The vertical singlet–triplet gap of methyl benzoate, by partitioning

Methyl benzoate, C₈H₈O₂, has the SMILES COC(=O)c1ccccc1, whose order numbers its heavy atoms. Its heavy atoms are held planar, with these (x, y, z) in Å and their images under x → −x: C1 (0, 0.46, −3.43), O2 (0, 0.64, −2.00), C3 (0, −0.50, −1.27), O4 (0, −1.61, −1.78), C5 (0, −0.24, 0.19), C6 (0, 1.06, 0.73), C7 (0, 1.24, 2.11), C8 (0, 0.13, 2.96), C9 (0, −1.16, 2.43), C10 (0, −1.35, 1.05), H on C1 (0.89, −0.10, −3.74), H on C1 (0, 1.46, −3.85). The other hydrogens lie on the outer bisectors, with C–H = 1.09 Å. π means odd in x. Ĥ is the Coulomb Hamiltonian of 8 of its 12 valence π electrons (64 electrons in all are frozen) in 8 orbitals: π₃² π₄² π₅² π₆² of Hartree–Fock (RHF) in 6-31G, and the lowest 4 of the 5 virtual π combinations closest to the STO-3G space. Its rounded integrals define a finite-basis problem, not the continuum one. Energies are in mEh, with totals counted from E(RHF) = −457.156 Eh. The Fock levels are π₃ −504, π₄ −457 (46% on O2), π₅ −349 (33% on C5), π₆ −346, π₇ 154 (23% on C3), π₈ 226, π₉ 297 (33% on C3) and π₁₀ 459 (20% on C5). Percentages are uncertified weights of orbitals on atoms and, below, of vectors in excitations i → a of the RHF determinant (only the largest are listed). The active orbitals are then relaxed to minimize the mean energy of the two states below (CASSCF), and keep their names.

Bound G = E(triplet) − E(singlet) between the lowest states of each spin in these orbitals (labels in Cs), from growing sets of perturbatively selected configurations. Bounds are rounded outwards. Widths are taken from the printed bounds; other table entries, intermediate steps and diagnostics use unrounded values.

As an exception, the bounds on G come from the printed bounds on the two energies. The Ritz bound U is rounded up.

Each set starts from the heaviest configuration in its spin's lowest state, as found by an untimed diagonalization. The kept configurations give a Ritz bound U, with residual r. Replacing Ĥ's block among the others by anything smaller gives a lower bound, as a small Schur complement. Two choices are a flat floor q, and a scaled diagonal U + κ(D − U), with D each configuration's mean energy. The best q and κ are found from that whole block, and proved by Cholesky factorizations. For small r, the scaled bound is usually about U − e₂/κ, where e₂ = Σr²/(D − U) is the second-order correction.

The singlet (1764 ¹A′ states) starts from RHF's occupations. Its largest second-order terms are 11.3 (π₆² → π₈²), 10.7 (π₅ π₆ → π₇ π₈) and 4.94 (π₅ π₆ → π₈ π₉). With a residual norm of 237.62 and q = 104, the flat bound is 52.85 − √(51.15² + 237.62²) ≈ −190.3.
kept | ms | U | ‖r‖ | q | flat bound | e₂ | κ | scaled bound | state that limits κ
1 | 2100 | 1.7 | 238 | 104 | −190.3 | 69.6 | 0.21 | −163.0 | 33% π₆ → π₇
7 | 2300 | −28.3 | 209 | 104 | −194.1 | 41.3 | 0.25 | −150.0 | 31% π₆ → π₇
29 | 2100 | −62.8 | 132 | 105 | −155.4 | 13.7 | 0.29 | −110.8 | 29% π₆ → π₇
108 | 1900 | −75.0 | 69.5 | 111 | −115.6 | 2.92 | 0.32 | −86.3 | 28% π₆ → π₇
313 | 1900 | −77.8 | 35.8 | 227 | −83.7 | 0.698 | 0.49 | −79.5 | 43% π₅ → π₈
794 | 3100 | −78.61 | 12.0 | 404 | −78.95 | 0.0682 | 0.63 | −78.73 | 5.0% π₃² π₄ → π₈ π₉²
With 313 kept, the scaled bound is 0.82 under the uncertified −78.684, and the flat one 5.0. Plain U − e₂ is no bound: with 1 kept it gives −67.9, above that −78.684.

The triplet (2352 ³A′ states) starts from π₅ → π₇. Left outside is a state that is 82% π₆ → π₈, too low for a useful κ. With a residual norm of 250.15 and q = 92, the flat bound is 147.02 − √(55.02² + 250.15²) ≈ −109.2.
kept | ms | U | ‖r‖ | q | flat bound | e₂ | κ | scaled bound | state that limits κ
1 | 3000 | 202.1 | 250 | 92 | −109.2 | – | – | – | 82% π₆ → π₈
7 | 6100 | 151.7 | 244 | 160 | −92.7 | 83.3 | 0.04 | −81.3 | 71% π₅ → π₈
33 | 5400 | 96.8 | 177 | 161 | −70.9 | 29.1 | 0.19 | −15.6 | 28% π₅ → π₈
131 | 4200 | 69.4 | 101 | 220 | −22.8 | 7.51 | 0.28 | 13.8 | 26% π₃ → π₈
401 | 4500 | 62.5 | 51.8 | 256 | −0.7 | 1.68 | 0.36 | 55.6 | 32% π₃ → π₈
1058 | 6900 | 60.64 | 18.3 | 459 | 59.62 | 0.182 | 0.56 | 60.28 | 13% π₃ π₅ → π₈ π₁₀
With 401 kept, the scaled bound is 4.8 under the uncertified 60.432, and the flat one 61. Plain U − e₂ is no bound: with 7 kept it gives 68.4, above that 60.432. Ignoring the signs outside the kept 401, as Gershgorin's discs do, would cut κ from 0.36 to −0.80.

Row by row, with the better lower bound, G lies in [−110.9, 365.1], [−53.0, 301.7], [47.2, 207.6], [88.8, 155.7], [133.4, 142.0] and [138.89, 139.37]. The last is [3.779, 3.793] eV, with a width of 0.35% of the uncertified |G| = 139.1 mEh. In this space the singlet is lower, as row 3 is the first to show.